How small can Au⁵⁺ be?

The gold ion Au⁵⁺ has 74 electrons and a fixed nucleus, with H = Σᵢ(−½∇ᵢ² − 79/rᵢ) + W (continuum, nonrelativistic, atomic units), where W sums 1/rᵢⱼ over 2701 pairs. What do bounds on energies prove about ⟨Σrᵢ⟩, ⟨Σrᵢ²⟩ and ⟨Σ1/rᵢ²⟩ in an exact ground state, of energy E?

Bounds are rounded outwards (lower ones down, upper ones up), as are the two percentages that pin ⟨Σ1/rᵢ²⟩. The gap and percentages come from the printed numbers.

The Hartree–Fock determinant [Xe] 4f¹⁴ 5d⁶ ⁵D gives E ≤ −17859. So for an observable A and any number t, a lower bound L on H + tA gives, in the ground state, t⟨A⟩ ≥ L − E ≥ L + 17859. Smearing the 74 electrons to Gaussians of width s lowers their repulsion, and their difference from a screening charge (charges q shaped like exp(−r²/a²)) has a positive Coulomb energy. Dropping that square gives Onsager's inequality W ≥ Σᵢu(rᵢ) − D, with u(r) = maxₛ[Σq erf(r/√(a² + s²))/r − 1/(√(2π)s)] and D = ΣΣqq′/√(π(a² + a′²)). That leaves independent electrons, whose lowest levels we add up. At t = 0, (q, a) = (3.8, 0.027), (14.7, 0.1), (32.8, 0.31), (22.4, 0.84) gives D ≤ 6908.44 (the unrounded sum of self-energies near 213, 862, 1385, 238 and cross terms near 609, 452, 114, 1670, 439, 926). At a few radii, with one term for each Gaussian and the smeared electron's self-energy last, adding the terms as rounded:

r | best s | u(r) | screened charge 79 − ru
0.01 | 0.014 | 136 + 164 + 119 + 30 − 28 = 421 | 74.8
0.03 | 0.018 | 102 + 159 + 119 + 30 − 22 = 388 | 67.4
0.1 | 0.038 | 37.9 + 119.6 + 114.6 + 29.9 − 10.5 = 291.5 | 49.9
0.3 | 0.090 | 12.7 + 48.9 + 88.7 + 28.7 − 4.4 = 174.6 | 26.6
1 | 0.32 | 3.80 + 14.70 + 32.75 + 19.81 − 1.25 = 69.81 | 9.2
3 | 1.2 | 1.27 + 4.90 + 10.93 + 7.44 − 0.33 = 24.21 | 6.4

Lower bounds on the filled levels of −½∇² − 79/r + u are 1s² −2714.54, 2s² −460.06, 2p⁶ −444.05, 3s² −111.49, 3p⁶ −103.59, 3d¹⁰ −88.49, 4s² −26.70, 4p⁶ −23.21, 4d¹⁰ −16.67, 4f¹⁴ −7.80, 5s² −6.50, 5p⁶ −5.30, 5d⁶ −3.31, so E ≥ −11276.14 − 6908.44 ≥ −18185. That gap, 326 or 1.8% of the upper bound's size, gets divided by t, so t can't be small, while a large t distorts the atom.

The virial theorem puts the kinetic energy at T ≤ 18185. Hardy's inequality gives ⟨Σ1/rᵢ²⟩ ≤ 8T ≤ 145480. Filling oscillator shells, 2 × 1.5 + 6 × 2.5 + 12 × 3.5 + 20 × 4.5 + 30 × 5.5 + 4 × 6.5 = 341, gives ⟨Σrᵢ²⟩ ≥ 341²/2T ≥ 3.1. Filling hydrogenic ones gives ⟨Σ1/rᵢ⟩ ≤ 2√((2/2 + 8/8 + 18/18 + 32/32 + 14/50)T) ≤ 558, so ⟨Σrᵢ⟩ ≥ 74²/558 ≥ 9.8. Adding tA to the one-electron potential, and refitting the screening, gives, around the best t:

A | t | L | ⟨A⟩
Σ1/rᵢ² | −0.02 | −18906 | ≤ 52350
Σ1/rᵢ² | −0.05 | −20316 | ≤ 49140
Σ1/rᵢ² | −0.1 | −24945 | ≤ 70860
Σ1/rᵢ² | 0.03 | −17306 | ≥ 18433
Σ1/rᵢ² | 0.07 | −16380 | ≥ 21128
Σ1/rᵢ² | 0.15 | −15018 | ≥ 18940
Σrᵢ | 50 | −16765 | ≥ 21.8
Σrᵢ | 100 | −15538 | ≥ 23.2
Σrᵢ | 200 | −13340 | ≥ 22.5
Σrᵢ² | 50 | −17392 | ≥ 9.3
Σrᵢ² | 100 | −16819 | ≥ 10.4
Σrᵢ² | 200 | −15923 | ≥ 9.6

With the term 100r², (q, a) = (2.3, 0.021), (9.1, 0.068), (19.5, 0.18), (42.9, 0.4) gives D ≤ 8432.02 and, per electron, the lower bounds 1s² −2677.33, 2s² −425.33, 2p⁶ −408.89, 3s² −79.53, 3p⁶ −71.55, 3d¹⁰ −56.17, 4s² 9.31, 4p⁶ 12.83, 4d¹⁰ 19.29, 4f¹⁴ 27.26, 5s² 50.98, 5p⁶ 52.74, 5d⁶ 55.65, so H + tA ≥ −8386.28 − 8432.02 ≥ −16819. Hence ⟨Σrᵢ²⟩ ≥ (−16819 + 17859)/100 ≥ 10.4.

With the term 100r, (q, a) = (2.6, 0.022), (10.2, 0.073), (23.5, 0.2), (37.5, 0.42) gives D ≤ 8545.65 and, per electron, the lower bounds 1s² −2669.07, 2s² −413.80, 2p⁶ −398.06, 3s² −62.03, 3p⁶ −54.50, 3d¹⁰ −40.24, 4s² 31.80, 4p⁶ 35.21, 4d¹⁰ 41.42, 4f¹⁴ 49.15, 5s² 71.51, 5p⁶ 73.22, 5d⁶ 76.11, so H + tA ≥ −6991.40 − 8545.65 ≥ −15538. Hence ⟨Σrᵢ⟩ ≥ (−15538 + 17859)/100 ≥ 23.2.

The term −0.05/r² lowers the effective l of s states to √(¼ − 0.1) − ½ = −0.11. Then (q, a) = (3.5, 0.023), (14.4, 0.092), (32.2, 0.3), (23.2, 0.78) gives D ≤ 7061.54 and, per electron, the lower bounds 1s² −3534.75, 2s² −540.07, 2p⁶ −461.47, 3s² −128.64, 3p⁶ −106.93, 3d¹⁰ −89.34, 4s² −30.72, 4p⁶ −23.74, 4d¹⁰ −16.59, 4f¹⁴ −7.56, 5s² −7.40, 5p⁶ −5.46, 5d⁶ −3.40, so H + tA ≥ −13254.30 − 7061.54 ≥ −20316. Hence ⟨Σ1/rᵢ²⟩ ≤ (−20316 + 17859)/(−0.05) ≤ 49140.

For comparison, per electron in the determinant's (not canonical) orbitals:

subshell | ⟨1/r²⟩ | ⟨r⟩ | ⟨r²⟩
1s | 12338 | 0.0192 | 0.000491
2s | 1381 | 0.0806 | 0.00762
2p | 461 | 0.0682 | 0.00562
3s | 314 | 0.203 | 0.0471
3p | 105 | 0.194 | 0.0434
3d | 61.0 | 0.169 | 0.0334
4s | 79.0 | 0.447 | 0.225
4p | 26.1 | 0.452 | 0.231
4d | 14.1 | 0.460 | 0.244
4f | 7.82 | 0.483 | 0.279
5s | 15.6 | 1.02 | 1.15
5p | 4.91 | 1.09 | 1.33
5d | 2.10 | 1.32 | 1.97
sum over all 74 | 32710 | 35.3 | 31.0

So ⟨Σ1/rᵢ²⟩, of which 1s supplies 75%, is pinned between 64% and 151% of the determinant's value. The bound on ⟨Σrᵢ⟩ reaches 66% (from T alone, 28%), and that on ⟨Σrᵢ²⟩, of which 5d supplies 38%, reaches 34% (from T alone, 10%). Neither gets an upper bound, since for t < 0 the energy is unbounded below.